28 free fermions in a hexomino

· · A ·
B C D E
· F · ·

A to F are unit squares. Spinless fermions fill the lowest 28 levels λₙ of the continuum −∇² in their union, which has hard walls. Bound each level and the total energy. Which particle numbers close a shell?

Bounds, including those on the gaps between levels, are rounded outwards (lower ones down, upper ones up). Gaps and percentages come from the printed bounds.

With area 6, the Li–Yau bound on the sum is 2π×28²/6 ≥ 821.0. Cutting the region into rectangles, and freeing each side that isn't entirely wall, lowers every level. A rectangle's levels are π² times the sum of (half-waves/length)² along x and y:

piece | size | hard on | levels/π²
A | 1×1 | left, right, top | 1 + (1/2)² = 5/4; 1 + (3/2)² = 13/4; 2² + (1/2)² = 17/4; 2² + (3/2)² = 25/4; too high: 1 + (5/2)² = 29/4
B | 1×1 | left, bottom, top | (1/2)² + 1 = 5/4; (3/2)² + 1 = 13/4; (1/2)² + 2² = 17/4; (3/2)² + 2² = 25/4; too high: (5/2)² + 1 = 29/4
C | 1×1 | top | 0 + (1/2)² = 1/4; 1 + (1/2)² = 5/4; 0 + (3/2)² = 9/4; 1 + (3/2)² = 13/4; 2² + (1/2)² = 17/4; 0 + (5/2)² = 25/4; 2² + (3/2)² = 25/4; too high: 1 + (5/2)² = 29/4
D | 1×1 | bottom | 0 + (1/2)² = 1/4; 1 + (1/2)² = 5/4; 0 + (3/2)² = 9/4; 1 + (3/2)² = 13/4; 2² + (1/2)² = 17/4; 0 + (5/2)² = 25/4; 2² + (3/2)² = 25/4; too high: 1 + (5/2)² = 29/4
E | 1×1 | right, bottom, top | (1/2)² + 1 = 5/4; (3/2)² + 1 = 13/4; (1/2)² + 2² = 17/4; (3/2)² + 2² = 25/4; too high: (5/2)² + 1 = 29/4
F | 1×1 | left, right, bottom | 1 + (1/2)² = 5/4; 1 + (3/2)² = 13/4; 2² + (1/2)² = 17/4; 2² + (3/2)² = 25/4; too high: 1 + (5/2)² = 29/4

Hard partitions raise every level:

piece | size | levels/π²
A, F | 1×1 | 1 + 1 = 2; 1 + 2² = 5; 2² + 1 = 5; 2² + 2² = 8; too high: 1 + 3² = 10
BCDE | 4×1 | (1/4)² + 1 = 17/16; (1/2)² + 1 = 5/4; (3/4)² + 1 = 25/16; 1 + 1 = 2; (5/4)² + 1 = 41/16; (3/2)² + 1 = 13/4; (1/4)² + 2² = 65/16; (7/4)² + 1 = 65/16; (1/2)² + 2² = 17/4; (3/4)² + 2² = 73/16; 1 + 2² = 5; 2² + 1 = 5; (5/4)² + 2² = 89/16; (9/4)² + 1 = 97/16; (3/2)² + 2² = 25/4; (7/4)² + 2² = 113/16; (5/2)² + 1 = 29/4; 2² + 2² = 8; (11/4)² + 1 = 137/16; (1/4)² + 3² = 145/16; (9/4)² + 2² = 145/16; too high: (1/2)² + 3² = 37/4

Crouzeix–Raviart levels μₙ on triangles of diameter at most h give 1/λₙ ≤ 1/μₙ + (0.1893h)² (Liu). This proves λ₃₁ ≥ 85.7, which lets the Lehmann–Goerisch method turn 30 piecewise polynomial Ritz functions into lower bounds. Level by level, there are four lower bounds and two upper ones:

n | ≥ cut | ≥ enclosing 4×3 box | ≥ Liu | ≥ Lehmann | ≤ Ritz | ≤ partitioned
1 | 2.46 | 1.71 | 7.28 | 7.3423 | 7.3425 | 10.49
2 | 2.46 | 3.56 | 9.46 | 9.5222 | 9.5223 | 12.34
3 | 12.33 | 5.00 | 14.46 | 14.5383 | 14.5384 | 15.43
4 | 12.33 | 6.64 | 14.97 | 15.0347 | 15.0348 | 19.74
5 | 12.33 | 6.85 | 16.54 | 16.6183 | 16.6185 | 19.74
6 | 12.33 | 9.93 | 19.64 | 19.7392 | 19.7393 | 19.74
7 | 12.33 | 10.48 | 23.79 | 23.9735 | 23.9736 | 25.30
8 | 12.33 | 10.96 | 28.05 | 28.2876 | 28.2877 | 32.08
9 | 22.20 | 12.33 | 29.74 | 29.9725 | 29.9726 | 40.10
10 | 22.20 | 14.25 | 31.43 | 31.7295 | 31.7296 | 40.10
11 | 32.07 | 15.42 | 38.56 | 39.0686 | 39.0689 | 41.95
12 | 32.07 | 16.51 | 39.25 | 39.6406 | 39.6408 | 45.04
13 | 32.07 | 18.16 | 41.12 | 41.5691 | 41.5694 | 49.35
14 | 32.07 | 19.73 | 43.19 | 43.5828 | 43.5831 | 49.35
15 | 32.07 | 19.80 | 45.43 | 45.8624 | 45.8627 | 49.35
16 | 32.07 | 20.01 | 46.47 | 46.9314 | 46.9316 | 49.35
17 | 41.94 | 23.09 | 48.81 | 49.3479 | 49.3482 | 49.35
18 | 41.94 | 23.30 | 48.81 | 49.3479 | 49.3482 | 49.35
19 | 41.94 | 25.29 | 51.66 | 52.3511 | 52.3514 | 54.90
20 | 41.94 | 26.59 | 54.63 | 55.4386 | 55.4390 | 59.84
21 | 41.94 | 27.41 | 58.65 | 59.4381 | 59.4389 | 61.69
22 | 41.94 | 28.03 | 63.46 | 64.4439 | 64.4450 | 69.71
23 | 61.68 | 29.88 | 64.39 | 65.4127 | 65.4135 | 71.56
24 | 61.68 | 31.32 | 67.19 | 68.2363 | 68.2374 | 78.96
25 | 61.68 | 32.07 | 68.71 | 69.7987 | 69.8020 | 78.96
26 | 61.68 | 32.96 | 70.17 | 71.2999 | 71.3037 | 78.96
27 | 61.68 | 32.96 | 70.97 | 72.1972 | 72.2010 | 84.51
28 | 61.68 | 34.61 | 77.43 | 78.9565 | 78.9569 | 89.45

Below, bracketing sums the cut and partitioned columns, and the finer Liu row and the last row sum theirs. The other rows are separate runs. Rows with a polynomial degree use Lehmann–Goerisch and Ritz, on meshes that are plain or graded towards the re-entrant corners. Liu's totals are compared with the last upper bound.

method | size | total ≥ | total ≤ | gap/upper | time
bracketing | 6 and 3 pieces | 937 | 1347 | 30% | –
Liu, h = 0.25 | 548 edges | 1010 | – | 17% | 80 ms
Liu, h = 0.063 | 9104 edges | 1194 | – | 1.3% | 2.3 s
degree 2 | 165 functions | no bound, as Ritz value 30 is 98.68 | 1281 | – | 20 ms
degree 3 | 391 functions | 1149 | 1215 | 5.4% | 70 ms
degree 3, graded | 799 functions | 1171 | 1213 | 3.5% | 0.1 s
degree 5, graded | 3451 functions | 1209.681 | 1209.701 | 0.0017% | 0.5 s

With λ₂₉ ≥ 83.7479, the lower bounds' mean spacing is 2.73. The widest proved gaps follow ten particles (at least 7.33, or 2.7 spacings), 27 particles (at least 6.75, or 2.5 spacings) and two particles (at least 5.01, or 1.8 spacings). The bounds can't separate λ₁₇ from λ₁₈.